Exactly solvable pieces for the spin-1/2 Heisenberg model on the orthorhombic lattice, J = (1, 1/2, 1/4)

Spins 1/2 sit on the infinite orthorhombic lattice (a simple cubic lattice with one coupling for each axis). Its 3D cell has one site (A), and A(1,0,0) is A shifted by (1,0,0) cells. Each cell's three bonds form three symmetry classes:
class 1, J₁ = 1: A–A(1,0,0) (making chains)
class 2, J₂ = 1/2: A–A(0,1,0) (making chains)
class 3, J₃ = 1/4: A–A(0,0,1) (making chains)
H = Σ J Sᵢ·Sⱼ counts each bond once, with ħ = 1. Bound the ground-state energy per site, e.

Decimal bounds are rounded outwards (lower ones down, upper ones up). Gaps and percentages come from the printed numbers.

Let cₖ be the mean of ⟨S·S⟩ over class k. The classes have 1, 1 and 1 bonds per site, so e = c₁ + (1/2)c₂ + (1/4)c₃. An operator inequality on a small piece, averaged over its symmetry copies, constrains c₁, c₂ and c₃ in any state. Minimizing e under such constraints gives a lower bound. A piece's sites are numbered as listed, and a sum of spins shares its letter with its quantum number.

Single bonds allow −3/4 ≤ c₁, c₂, c₃ ≤ 1/4, so e ≥ −21/16, with the optimum c = (−3/4, −3/4, −3/4).

Stars.
(a) On the three-arm star {A, A(1,0,0), A(−1,0,0), A(0,0,1)}, K = S₂+S₃+S₄ and T = S₁+K give S₁·K = (1/2)T(T+1) − (1/2)K(K+1) − 3/8, with minimum −5/4 at (K, T) = (3/2, 1) (next −3/4 at (1/2, 0), then 1/4 at (1/2, 1)). Its bonds 1–2, 1–3 (class 1) and 1–4 (class 3) give 2c₁ + c₃ ≥ −5/4, which the last optimum's −9/4 violates.
(b) On the four-arm star {A, A(1,0,0), A(−1,0,0), A(0,1,0), A(0,−1,0)}, K = S₂+S₃+S₄+S₅ and T = S₁+K give S₁·K = (1/2)T(T+1) − (1/2)K(K+1) − 3/8, with minimum −3/2 at (K, T) = (2, 3/2) (next −1 at (1, 1/2), then 0 at (0, 1/2)). Its bonds 1–2, 1–3 (class 1) and 1–4, 1–5 (class 2) give 2c₁ + 2c₂ ≥ −3/2, which the last optimum's −3 violates.
By (a) and (b), e = (1/4)(2c₁ + c₃) + (1/4)(2c₁ + 2c₂) ≥ −5/16 − 3/8 = −11/16, now at c = (−1/2, −1/4, −1/4).

Complete multipartite pieces.
(c) On the square {A, A(1,1,0), A(1,0,0), A(0,1,0)} (opposite corners first), K = S₁+S₂, L = S₃+S₄ and T = K+L give K·L = (1/2)T(T+1) − (1/2)L(L+1) − (1/2)K(K+1), with minimum −2 at (K, L, T) = (1, 1, 0) (next −1 at (1, 1, 1)). Its bonds 1–3, 2–4 (class 1) and 1–4, 2–3 (class 2) give 2c₁ + 2c₂ ≥ −2, which the last optimum's −3/2 satisfies.
They gain nothing, as c = (−1/2, −1/4, −1/4) still satisfies all 3 inequalities kept for these pieces. The others are 2c₁ + 2c₃ ≥ −2, from equal weights on the square {A, A(1,0,1), A(1,0,0), A(0,0,1)} (opposite corners first); and 2c₂ + 2c₃ ≥ −2, from equal weights on the square {A, A(0,1,1), A(0,1,0), A(0,0,1)} (opposite corners first).

Trial states give upper bounds.
Put A up, reversing with each step along the first, second or third axis. Then 1 of 1, 1 of 1 and 1 of 1 bonds are antiparallel, so c = (−1/4, −1/4, −1/4) and e ≤ −7/16 = −0.4375.
On each antiparallel bond of class 1 or 2, with i up and j down, now apply exp(−2iθ SˣᵢSʸⱼ), and write s = sin θ, u = cos θ. These gates commute, and a partner of spin S shortens a site's mean spin by u^(2S). Summing 2S over a site's partners gives m = 4. With g = uᵐ⁻¹, a gated bond's ⟨S·S⟩ is multiplied by gᵢgⱼ + s(gᵢ + gⱼ), and any other's by u^(2S) for each partner that its ends don't share:
  c₁ = −(1/4)u⁶ − (1/2)su³
  c₂ = −(1/4)u⁶ − (1/2)su³
  c₃ = −(1/4)u⁸
At s = 0.23, c ≈ (−0.31838, −0.31838, −0.20115) and e ≤ −0.5278.
Or isolate the bond {A, A(1,0,0)}, repeated by (1,0,1), (1,0,−1) and (0,1,0). Rotation-averaged ground states make all other bonds vanish. So e ≤ (−3/4)/2 = −3/8 = −0.375.

Each row keeps the pieces above it, except in the last column. Gaps run from the exact fractions above to the −0.5278 of the gated state, relative to its magnitude.
pieces added | inequalities kept for these pieces (the strongest for each left side) | e ≥ | gap | e ≥ from these and single bonds
single bonds | 6 | −1.3125 | 149% | −1.3125
stars | 16 | −0.6875 | 30% | −0.6875
complete multipartite pieces | 3 | −0.6875 | 30% | −0.9375
The last column also rests on:
  for complete multipartite pieces, e = (1/4)c₁ + (1/4)(2c₁ + 2c₂) + (1/8)(2c₁ + 2c₃) ≥ −3/16 − 1/2 − 1/4 = −15/16
Of the inequalities kept in all rows together, 14 aren't printed above, as no bound in the table needs them.

So −0.6875 ≤ e ≤ −0.5278. The gated state leaves slack 0.4121 in (a) and 0.2265 in (b). Multiplied by 1/4 and 1/4, that is 65% and 35% of the gap of 0.1597. With e ≤ −0.5278, single bonds and the lettered inequalities force c₁ ≤ 0.035.

Varying J₃ alone also uses:
  2c₁ + c₂ ≥ −5/4, from equal weights on the three-arm star {A, A(1,0,0), A(−1,0,0), A(0,1,0)}
  c₂ + 2c₃ ≥ −5/4, from equal weights on the three-arm star {A, A(0,1,0), A(0,0,1), A(0,0,−1)}
  2c₁ + 2c₃ ≥ −3/2, from equal weights on the four-arm star {A, A(1,0,0), A(−1,0,0), A(0,0,1), A(0,0,−1)}
  2c₁ + 2c₂ + 2c₃ ≥ −2, from equal weights on the six-arm star {A, A(1,0,0), A(−1,0,0), A(0,1,0), A(0,−1,0), A(0,0,1), A(0,0,−1)}
The bound is then a broken line:
J₃ | optimal c | e ≥
0 to 1 | (−1/2, −1/4, −1/4) | −5/8 − (1/4)J₃
1 to 2 | (−1/4, −1/4, −1/2) | −3/8 − (1/2)J₃